Energy bounds for the spin-1 transverse-field Ising chain with bonds from the substitution A → AB, B → BABB

An infinite chain has spins Sₙ of length 1 (ħ = 1). A bond of type A adds −0.5 SˣₙSˣₙ₊₁ to H, and one of type B adds −SˣₙSˣₙ₊₁. Each site adds −1.5 Sᶻₙ. The letters are those of the infinite word that A → AB, B → BABB generates. Bound the ground-state energy per site, e.

Bounds are rounded outwards (lower ones down, upper ones up). Gaps come from the printed bounds.

The word begins ABBABBBABBABBABBBABBBABB. The letter counts transform by [[1, 1], [1, 3]], with leading eigenvalue 2 + √2, so A and B have frequencies (2 − √2)/2 and √2/2. Counting longer words in the substituted ones gives theirs likewise. Share each term equally among the windows of three spins that hold it. H is the sum of the windows' operators, so e is at least the mean of their lowest levels.

bonds | frequency | operator | lowest level
AB | (2 − √2)/2 | −0.25 Sˣ₁Sˣ₂ − 0.5 Sˣ₂Sˣ₃ − 0.5 Sᶻ₁ − 0.5 Sᶻ₂ − 0.5 Sᶻ₃ | −1.5903
BA | (2 − √2)/2 | −0.5 Sˣ₁Sˣ₂ − 0.25 Sˣ₂Sˣ₃ − 0.5 Sᶻ₁ − 0.5 Sᶻ₂ − 0.5 Sᶻ₃ | −1.5903
BB | −1 + √2 | −0.5 Sˣ₁Sˣ₂ − 0.5 Sˣ₂Sˣ₃ − 0.5 Sᶻ₁ − 0.5 Sᶻ₂ − 0.5 Sᶻ₃ | −1.6619

So e ≥ −1.6200.

On four spins equal shares give −1.6079. Shares may depend on the word, if they still add up along the chain. These optimized and rounded ones do better:

bonds | frequency | operator | lowest level
ABB | (2 − √2)/2 | −0.22 Sˣ₁Sˣ₂ − 0.68 Sˣ₂Sˣ₃ − 0.26 Sˣ₃Sˣ₄ − 0.08 Sᶻ₁ − 1.12 Sᶻ₂ − 0.74 Sᶻ₃ − 0.16 Sᶻ₄ | −2.2112
BAB | (2 − √2)/2 | −0.06 Sˣ₁Sˣ₂ − 0.06 Sˣ₂Sˣ₃ − 0.06 Sˣ₃Sˣ₄ − 0.02 Sᶻ₁ − 0.14 Sᶻ₂ − 0.14 Sᶻ₃ − 0.02 Sᶻ₄ | −0.3388
BBA | (2 − √2)/2 | −0.26 Sˣ₁Sˣ₂ − 0.68 Sˣ₂Sˣ₃ − 0.22 Sˣ₃Sˣ₄ − 0.16 Sᶻ₁ − 0.72 Sᶻ₂ − 1.12 Sᶻ₃ − 0.08 Sᶻ₄ | −2.1932
BBB | (−4 + 3√2)/2 | −0.26 Sˣ₁Sˣ₂ − 0.48 Sˣ₂Sˣ₃ − 0.26 Sˣ₃Sˣ₄ − 0.16 Sᶻ₁ − 0.58 Sᶻ₂ − 0.6 Sᶻ₃ − 0.16 Sᶻ₄ | −1.6265

So e ≥ −1.5866.

From above, cut the chain into blocks in symmetrized ground states, so that cut bonds average to zero. For example, open blocks have ground energies −3.021 for A, −3.087 for B, −6.214 for ABB, −6.203 for BAB and −6.294 for BBB. Optimized cuts give e ≤ −1.537 for blocks of up to 2 spins, −1.568 for 4, −1.570 for 6, −1.572 for 8 and −1.574 for 10. With up to six, the main blocks are BBABB (52% of the spins) and BBB (48%). After 5 substitutions A and B become blocks of 232 and 560 spins that tile the chain with the frequencies of A and B. On them, matrix-product states of bond dimension 16 have energies of at most −365.88 and −883.32, so the mean energy over the mean length gives e ≤ −1.5773.

In the optimized lower bounds below, each window may pass to the next any operator on their common spins, which can beat the shares printed above. A gap is the distance to −1.5773, as a fraction of |e| ≈ 1.5773.

spins | words | equal shares | gap | optimized | gap | time
3 | 3 | −1.6200 | 2.7% | −1.599 | 1.4% | 0.08 s
4 | 4 | −1.6079 | 1.9% | −1.5845 | 0.46% | 0.3 s

Hence −1.5845 ≤ e ≤ −1.5773. The lower bound comes from the optimized windows of four spins in this table, by a separate certificate that is not printed.